Bazley's bounds for two electrons on a sphere around a magnetic monopole, with screened Coulomb repulsion

Two electrons on a sphere that is pierced evenly by three flux quanta have H = ½(π₁² + π₂²) + V, with V = 80/(0.25r + r³) along the chord r, for unit radius. The π are kinetic momenta, every Landau level is kept, and there is no Zeeman term. E is the second level with total angular momentum 0, whose states are spatially antisymmetric.

Bounds are rounded outwards (lower ones down, upper ones up). Gaps come from the printed numbers.

Write the state as f(r) times the free state in the lowest Landau level. On f, H = 3/2 + K + V, and means ⟨…⟩ have the weight r⁷ on [0, 2]. Here Krᵏ = ¼k(k + 8) rᵏ − k(k + 6) rᵏ⁻², so Kr² = −16 + 5r² and Kr⁴ = −40r² + 12r⁴. ⟨Krᵏ⟩ = 0 and ⟨r⟩ = 16/9 give ⟨r²⟩ = 16/5, ⟨r³⟩ = 64/11, ⟨r⁴⟩ = 32/3, ⟨r⁵⟩ = 256/13, ⟨r⁶⟩ = 256/7, ⟨r⁷⟩ = 1024/15, ⟨r⁸⟩ = 128, ⟨r⁹⟩ = 4096/17 and ⟨r¹¹⟩ = 16384/19.

K has eigenfunctions f₀ = 1, f₁ = 1 − (5/16)r² and f₂ = 1 − (3/4)r² + (21/160)r⁴, at 0, 5 and 12, and ⟨f₁²⟩ = ⟨1 − (5/8)r² + (25/256)r⁴⟩ = 1 − 2 + 25/24 = 1/24 and ⟨f₂²⟩ = ⟨1 − (3/2)r² + (33/40)r⁴ − (63/320)r⁶ + (441/25600)r⁸⟩ = 1 − 24/5 + 44/5 − 36/5 + 441/200 = 1/200. If P projects on the first n, Schwarz's inequality gives Bazley's V ≥ P(PV⁻¹P)⁻¹P. K plus this smaller operator is an n × n matrix with all other levels untouched, so its levels are lower bounds. V⁻¹ = (0.25r + r³)/80 needs
⟨f₀|0.25r + r³|f₀⟩ = ⟨(1/4)r + r³⟩ = 4/9 + 64/11 = 620/99
⟨f₀|0.25r + r³|f₁⟩ = ⟨(1/4)r + (59/64)r³ − (5/16)r⁵⟩ = 4/9 + 59/11 − 80/13 = −445/1287
⟨f₁|0.25r + r³|f₁⟩ = ⟨(1/4)r + (27/32)r³ − (615/1024)r⁵ + (25/256)r⁷⟩ = 4/9 + 54/11 − 615/52 + 20/3 = 995/5148
⟨f₀|0.25r + r³|f₂⟩ = ⟨(1/4)r + (13/16)r³ − (459/640)r⁵ + (21/160)r⁷⟩ = 4/9 + 52/11 − 918/65 + 224/25 = 278/32175
⟨f₁|0.25r + r³|f₂⟩ = ⟨(1/4)r + (47/64)r³ − (1243/1280)r⁵ + (3639/10240)r⁷ − (21/512)r⁹⟩ = 4/9 + 47/11 − 1243/65 + 1213/50 − 168/17 = −30913/1093950
⟨f₂|0.25r + r³|f₂⟩ = ⟨(1/4)r + (5/8)r³ − (207/160)r⁵ + (993/1280)r⁷ − (19719/102400)r⁹ + (441/25600)r¹¹⟩ = 217981/10392525.
Normalized, V⁻¹ ≈ [[0.07828, −0.02117, 0.001527], [−0.02117, 0.05798, −0.02447], [0.001527, −0.02447, 0.05244]], which is inverted before rounding.
For n = 2, inverting and adding K gives [[14.1742, 5.1759], [5.1759, 24.1363]], with second eigenvalue 19.15525 + √(4.98105² + 5.1759²) ≈ 26.339. Merging all its eigenvalues, 11.972 and 26.339, with the untouched 12, 21, … leaves E − 3/2 ≥ 12.000.
For n = 3, inverting and adding K gives [[14.4410, 6.3458, 2.5409], [6.3458, 29.2650, 11.1396], [2.5409, 11.1396, 36.1954]], with second eigenvalue 22.428. Merging all its eigenvalues, 11.972, 22.428 and 45.501, with the untouched 21, 32, … leaves E − 3/2 ≥ 21.000.

Rayleigh–Ritz in the same functions gives upper bounds. Here are the bounds on E − 3/2, with gaps relative to V's shift of this level, about 17.4.
n | lower | upper | gap
2 | 12.000 | 33.914 | 126%
3 | 21.000 | 23.470 | 14%
4 | 22.371 | 22.390 | 0.11%
8 | 22.375282490 | 22.375282506 | 9.2×10⁻⁸%
16 | 22.37528250086 | 22.37528250087 | 5.7×10⁻¹¹%
Even functions miss the cusp f′(0)/f(0) = 320/7. Altogether 23.87528250086 ≤ E ≤ 23.87528250087.